A bulk donor with Rashba coupling, in a Zeeman field

In effective atomic units, H = ½p² + 0.2(σ_xp_y − σ_yp_x) − σ_z − 1/r, with Pauli matrices σ. Enclose E, the lowest level with J_z = L_z + σ_z/2 = −1/2 and even parity in z, in the 3D continuum.

Bounds are rounded outwards (lower ones down, upper ones up), and each ε up to which W ≥ 0 is proved is rounded down. Gaps and percentages come from the printed numbers.

Without the attraction, H₀ has the lowest band ½p² − √((0.2p_y)² + (0.2p_x)² + 1²). At its minimum the spin lies along the field, and the energy is E₀ = −1.

Absorbing the coupling into a matrix gauge field costs at most (0.04 + 0.04)/2, so the diamagnetic inequality gives E ≥ −0.5 − 0.04 − 1 = −1.54. Giving 0.48p² to the attraction puts its lowest level in this sector, n = 1, at −0.5/0.96. Then the band of H₀ − 0.48p² starts at −1. Together, E ≥ −1.5209. From above, the trial function e^(−λr) with nℓ, m, spin = 1s, 0, ↓ has ⟨H⟩ = 0.5λ² − λ + 1, and λ = 1 gives E ≤ 0.5.

To prove E ≥ ε, show that H − ε has no negative eigenvalue. For a share t of the kinetic energy, write H − ε = [t(p² + λ²)/2 − 1/r] + W. The bracket is diagonal in the Sturmians, which are Coulomb functions with the common exponent λ and ⟨1/r⟩ = 1. Its entries are tλn − 1, with n = radial nodes + ℓ + 1, so only the first few are negative. If W ≥ 0, then W ≥ WP(PWP)⁻¹PW for any projector P (Aronszajn), and with P on a few Sturmians that leaves a finite matrix. For one function φ, with w = ⟨s, Wφ⟩ on each Sturmian s, the determinant changes sign, so that one negative eigenvalue is lifted, if ⟨φ, Wφ⟩ + Σw²/(tλn − 1) < 0. Sturmians left out of a table have w = 0.

Take t = 0.87, λ = 0.7 and ε = −1.214. Then the band of H₀ − 0.435p² starts at −1. That is at least ε + tλ²/2 = −1.00085, so W ≥ 0. For the single Sturmian φ with nℓ, m, spin = 1s, 0, ↓,
  Wφ = [0.091/r + 0.969 + 0.2(σ_xp_y − σ_yp_x) − σ_z]φ.
The table has each operator's element between s and φ at λ = 1. By scaling, w is their sum with the weights 0.969/0.7 ≈ 1.3843, 0.2 and −1/0.7 ≈ −1.4286, plus 0.091 for s = φ.
s (nℓ, m, spin) | overlap | σ_xp_y − σ_yp_x | σ_z | w | tλn − 1 | w²/(tλn − 1)
1s, 0, ↓ | 1 | 0 | −1 | 2.904 | −0.391 | −21.57
2s, 0, ↓ | −√2/2 | 0 | √2/2 | −1.989 | 0.218 | 18.15
2p, −1, ↑ | 0 | −1 | 0 | −0.2000 | 0.218 | 0.1835
The last column and ⟨φ, Wφ⟩ = 2.904 add up to −0.33 < 0. That lifts the bracket's only negative entry, so E ≥ −1.214.

Now P takes all Sturmians with n ≤ N. The upper bound is Rayleigh–Ritz's in the same shells, with its own λ, and both are checked in interval arithmetic.
N | functions | λ | t | lower | upper | gap/binding | seconds, given λ
1 | 1 | 0.65 | 0.94 | −1.20 | 0.5 | 13 | 0.009
2 | 3 | 0.55 | 0.9 | −1.1362 | −1.12899 | 0.056 | 0.009
3 | 6 | 0.6 | 0.72 | −1.13028 | −1.129749 | 0.0041 | 0.009
5 | 15 | 0.6 | 0.72 | −1.129852 | −1.1298338 | 1.4e-4 | 0.009
7 | 28 | 0.8 | 0.4 | −1.12983738 | −1.12983675 | 4.9e-6 | 0.01
10 | 55 | 0.8 | 0.4 | −1.12983705232 | −1.12983705147 | 6.5e-9 | 0.01
The binding energy obeys 0.12983705147 ≤ E₀ − E ≤ 0.12983705232, and relative gaps use its lower end. The earlier lower bounds fall short of the best upper one by 316% (diamagnetic inequality), 301% (shared kinetic energy) and 65% (one-function projection).

Perturbation theory from −1/2 adds 1 at first order, and −0.04 (ℓ = 1) at second order. Its total, 0.46, is above the best upper bound by 1220% of the binding energy.

Keeping only the lowest angular momenta, at N = 5 and the same λ, with t searched afresh:
max ℓ | its weight in ψ at N = 10 (uncertified) | lower | upper
0 | 0.0026 | −1.16 | 0.6
1 | 0.9970 | −1.141 | −1.1291
2 | 3.2e-4 | −1.129856 | −1.129824
3 | 5.6e-5 | −1.129852 | −1.1298337

At N = 5 and λ = 0.6, a small t leaves more Sturmians with tλn < 1, and a large t makes W ≥ 0 fail sooner:
t | 1/(tλ) | W ≥ 0 is proved up to ε = | lower
0.07 | 23.8 | −1.0126 | none found
0.2 | 8.33 | −1.0360 | none found
0.4 | 4.17 | −1.0720 | −1.129915
0.72 | 2.31 | −1.1296 | −1.129852
0.85 | 1.96 | −1.1530 | −1.1531

The best Ritz function's moments (uncertified), with the first trial's in brackets, are ⟨1/r⟩ ≈ 0.261 (1.00), ⟨r⟩ ≈ 4.81 (1.50), ⟨σ_xp_y − σ_yp_x⟩ ≈ −0.0503 (0) and ⟨σ_z⟩ ≈ 0.994 (−1.00).

Other levels, bounded the same way:
sector | level | lower | upper | level − E ≥ | ≤
J_z = 1/2, even in z | 1 | −1.50915 | −1.50914 | −0.37932 | −0.37930
J_z = 3/2, even in z | 1 | −1.12883 | −1.12882 | 0.00100 | 0.00102
J_z = −3/2, even in z | 1 | −1.05760 | −1.05759 | 0.07223 | 0.07225

The sector's lowest level of H + gσ_z is concave in g, and its slope is the mean ⟨σ_z⟩. So the chords between lower bounds at ±g and E ≤ −1.12983705147 enclose that mean.
g | lower at g | lower at −g | mean ≥ | ≤
0.3 | −0.83265258771 | −1.42854129700 | 0.9906 | 0.9957
0.03 | −1.10002121680 | −1.15966600591 | 0.99386 | 0.99430
0.003 | −1.12685485427 | −1.13281938136 | 0.994065 | 0.994110